The anatomy of a DQG certificate for bromoacetylene (HCCBr) with C1–C2 at 2.4 Å, (10e, 10o)

The model geometry is linear, with these bond lengths in Å: C1–C2 1.21; C2–Br 1.78; C1–H 1.07. From there C1–C2 is set to 2.4 Å, the pieces moving rigidly. H is the Coulomb Hamiltonian of 10 electrons in the 10 natural orbitals of a ¹A₁ CASSCF/cc-pVDZ solution, with 19 inner orbitals (10 a₁, 1 a₂, 4 b₁, 4 b₂) kept full. This finite model is defined by its integrals in double precision, and its lower bounds say nothing about the continuum.

Orbitals (C2v labels; main atomic weights):
1 (a₁): σ(C1–H); C1 2s 42%, H 1s 40%
2 (a₁): σ(C2–Br); Br 4p 49%, C2 2s 34%
3 (a₁): σ(C1–C2); C1 2p 27%, C2 2s 26%, C2 2p 24%
4 (b₁), 5 (b₂): π(C1–C2); C1 2p 50%, C2 2p 47%
6 (b₁), 7 (b₂): π*(C1–C2); C1 2p 50%, C2 2p 48%
8 (a₁): σ*(C1–C2); C2 2s 26%, C1 2p 24%, C1 2s 23%
9 (a₁): σ*(C2–Br); C2 2p 39%, Br 4p 38%
10 (a₁): σ*(C1–H); H 1s 51%, C1 2p 30%

The determinant Φ with occupations |2222200000⟩ lies at −2647.9338 hartree. E is H's lowest singlet eigenvalue, in millihartree (mEh) from there, and −E will be called the correlation energy. Which spin and symmetry blocks of the D, Q and G conditions carry the lower bound, and which squares hold its slack?

Energy bounds are rounded outwards (lower ones down, upper ones up). The gaps and percentages that follow come from the printed numbers, except the channels' shares in Φ and Ψ, which are rounded to add up to 100%.

⟨H⟩ is linear in the one- and two-electron density matrices (the moments), so its minimum under conditions that every state obeys is a lower bound, here certified in interval arithmetic. The minimizing moments are called the optimum. With annihilators a, occupations n = a†a and their total N, ⟨B†B⟩ ≥ 0 for any linear combination B of monomials aa (D), a†a† (Q) or a†a (G). For aaa (T1) or a†aa (T2), the three-electron terms cancel in ⟨B†B + BB†⟩ ≥ 0. T2′ is ⟨B†B + CC†⟩ ≥ 0, where C is of type a†aa and B adds single annihilators to it. The moments are spin-invariant, and obey the sum rules ⟨X(N − 10)⟩ = ⟨XS_z⟩ = 0 for X = 1 or a†a. So the 10 electrons form 15 singlet and 30 triplet pairs, as do the 10 holes. The singlet operators are P(p,q) = (a_p↑a_q↓ + a_q↑a_p↓)/√2, P(p,p) = a_p↑a_p↓ and C(p,q) = (a†_p↑a_q↑ + a†_p↓a_q↓)/√2, and the triplets are represented by R(p,q) = a_p↑a_q↑ and M(p,q) = a†_p↑a_q↓. Each condition thus splits into a singlet and a triplet channel, which are matrices with a row for each operator.

Full CI (5,180 ¹A₁ functions) gives a state Ψ with the leading weights |2222200000⟩ 0.244, |2221111000⟩ 0.127, |2220220000⟩ 0.100, |2222002000⟩ 0.100, |2211210100⟩ 0.063, |2212101100⟩ 0.063 and occupations 1.979, 1.973, 1.581, 1.223, 1.223, 0.728, 0.728, 0.519, 0.027, 0.019. With such a weight, Φ may lie well above the Hartree–Fock determinant, which would make relative gaps look smaller. Another singlet lies only about 27 mEh higher, so an optimum may resemble a mixture of states more than Ψ. Ψ proves E ≤ −481.58 and is numerically exact, so a lower bound's gap to that is its own slack. DQG gives E ≥ −536.9 in 1 s, a gap of 55.32 mEh, or 11% of the correlation energy.

The multipliers found write H − L = Σ w B†B, with L the bound and w ≥ 0 in mEh, up to the sum rules and the spin average. So in Φ the squares add up to −L = 536.9 mEh. These are the largest, with the leading terms of each normalized B (all such details are uncertified).
block | terms of B that annihilate Φ | its other terms | w | ⟨B†B⟩ in Φ | product
G singlet A₁ | 0.34 C(10,10) − 0.33 C(9,9) − 0.32 C(3,8) + … | 0.37 C(1,1) − 0.33 C(2,2) + 0.24 C(6,4) + 0.24 C(7,5) − 0.17 C(8,3) + … | 1694 | 0.15 | 254
G singlet A₁ | 0.45 C(2,9) + 0.33 C(8,9) + 0.30 C(3,9) + … | −0.31 C(2,2) − 0.14 C(6,4) − 0.14 C(7,5) + 0.14 C(8,3) + 0.11 C(3,3) + … | 475 | 0.065 | 30.9
D singlet A₁ | 0.55 P(6,6) − 0.55 P(7,7) − 0.25 P(4,6) + … | 0.36 P(4,4) − 0.36 P(5,5) | 68.1 | 0.26 | 17.7
D singlet A₂ | 0.78 P(6,7) − 0.25 P(4,7) − 0.25 P(5,6) | 0.51 P(4,5) | 68.1 | 0.26 | 17.7
That is 60% of the sum.

In Ψ they add up to the gap, and the bound would be exact if every B annihilated Ψ. These are the largest there.
block | terms of B that annihilate Φ | its other terms | w | ⟨B†B⟩ in Ψ | product
G triplet A₁ | 0.82 M(2,9) + 0.34 M(2,2) − 0.25 M(2,8) + … | −0.09 M(9,2) + 0.05 M(8,3) + 0.04 M(6,4) + 0.04 M(7,5) + 0.03 M(8,2) + … | 652 | 0.0064 | 4.17
G triplet A₁ | 0.89 M(1,10) − 0.20 M(1,1) − 0.19 M(1,8) + … | −0.09 M(10,1) + 0.04 M(8,3) + 0.04 M(6,4) + 0.04 M(7,5) + 0.03 M(8,1) + … | 858 | 0.0042 | 3.60
G singlet A₁ | 0.34 C(10,10) − 0.33 C(9,9) − 0.32 C(3,8) + … | 0.37 C(1,1) − 0.33 C(2,2) + 0.24 C(6,4) + 0.24 C(7,5) − 0.17 C(8,3) + … | 1694 | 0.0016 | 2.71
Q triplet A₁ | 0.78 R†(3,8) + 0.37 R†(1,10) + 0.33 R†(2,9) + … | −0.02 R†(8,9) + 0.01 R†(8,10) + … | 76.9 | 0.034 | 2.61
That is 24% of the sum.

Each channel's share of those two sums, over all its squares before rounding, and the bound without it:
channel | rows | in Φ | in Ψ | E ≥ without it | factor on the gap
D singlet | 55 | 14% | 9% | −568.5 | ×1.57
D triplet | 45 | < 1% | 3% | −537.4 | ×1.01
Q singlet | 55 | 16% | 14% | −567.9 | ×1.56
Q triplet | 45 | < 1% | 5% | −538.6 | ×1.03
G singlet | 100 | 64% | 34% | −4229 | ×67.7
G triplet | 100 | 6% | 35% | −565.8 | ×1.52

Without the G singlet, the optimum violates G, for example on orbitals 3 [σ(C1–C2)], 4 [π(C1–C2)], 6 [π*(C1–C2)] and 8 [σ*(C1–C2)]. Take B₁ = a†₆↓a₄↓ and B₂ = a†₃↑a₈↑.
rounded mean of | Ψ | optimum
B₁†B₁ = n₄↓(1−n₆↓) = n₄↓ − n₄↓n₆↓ | 0.526 | 0.239
B₂†B₂ = (1−n₃↑)n₈↑ = n₈↑ − n₃↑n₈↑ | 0.142 | 0.193
B₁†B₂ = a†₄↓a₆↓a†₃↑a₈↑ = −a†₃↑a†₄↓a₈↑a₆↓ | 0.111 | 0.363
In the last column the cross term's size exceeds the Cauchy–Schwarz limit √(0.239×0.193) = 0.215. For B = B₁ − B₂, ⟨B†B⟩ = 0.239 + 0.193 − 2×0.363 = −0.294, against 0.446 in Ψ.

Without the D singlet, the optimum violates D, for example on orbitals 4 [π(C1–C2)] and 6 [π*(C1–C2)]. Take B₁ = a₄↓a₄↑ and B₂ = a₆↓a₆↑.
rounded mean of | Ψ | optimum
B₁†B₁ = n₄↑n₄↓ | 0.481 | 0.357
B₂†B₂ = n₆↑n₆↓ | 0.233 | 0.091
B₁†B₂ = a†₄↑a†₄↓a₆↓a₆↑ | −0.333 | −0.298
In the last column the cross term's size exceeds the Cauchy–Schwarz limit √(0.357×0.091) = 0.180. For B = B₁ + B₂, ⟨B†B⟩ = 0.357 + 0.091 − 2×0.298 = −0.148, against 0.048 in Ψ.

Without the Q singlet, the optimum violates Q, for example on orbitals 3 [σ(C1–C2)] and 8 [σ*(C1–C2)]. Take B₁ = a†₈↑a†₈↓ and B₂ = a†₃↑a†₃↓.
rounded mean of | Ψ | optimum
B₁†B₁ = (1−n₈↑)(1−n₈↓) = 1 − n₈↑ − n₈↓ + n₈↑n₈↓ | 0.635 | 0.373
B₂†B₂ = (1−n₃↑)(1−n₃↓) = 1 − n₃↑ − n₃↓ + n₃↑n₃↓ | 0.106 | −0.003
B₁†B₂ = a₈↓a₈↑a†₃↑a†₃↓ = a†₃↑a†₃↓a₈↓a₈↑ | −0.252 | −0.146
The last column's −0.003 for B₂ is already impossible, and the cross term makes it worse. For B = B₁ + 2B₂, ⟨B†B⟩ = 0.373 − 4×0.003 − 4×0.146 = −0.223, against 0.051 in Ψ.

Without the G triplet, the optimum violates G, for example on orbital 8 [σ*(C1–C2)]. For B = a†₈↑a₈↓, B†B = (1−n₈↑)n₈↓ = n₈↓ − n₈↑n₈↓ has the mean 0.106 in Ψ, but −0.061 in that optimum.

Without the Q triplet, the optimum violates Q, for example on orbitals 3 [σ(C1–C2)] and 8 [σ*(C1–C2)]. For B = a†₃↑a†₈↑, B†B = (1−n₃↑)(1−n₈↑) = 1 − n₃↑ − n₈↑ + n₃↑n₈↑ has the mean 0.067 in Ψ, but −0.020 in that optimum.

Dropping a single symmetry block of G gives these lower bounds, and factors on the gap.
symmetry | rows | singlet | triplet
A₁ | 44 | −4228 (×67.7) | −565.7 (×1.52)
A₂ | 8 | −537.7 (×1.01) | −537.0 (×1.00)
B₁ | 24 | −551.0 (×1.25) | −537.0 (×1.00)
B₂ | 24 | −551.0 (×1.25) | −537.0 (×1.00)

Adding three-index channels to DQG, one at a time:
added | rows | E ≥ | gap closed | seconds
T1 doublet | 330 | −512.6 | 44% | 1.4
T1 quartet | 120 | −534.6 | 4.2% | 0.8
T2′ doublet | 1010 | −491.11 | 83% | 11
T2′ quartet | 450 | −517.8 | 35% | 1.9
all four | 1910 | −490.31 | 84% | 13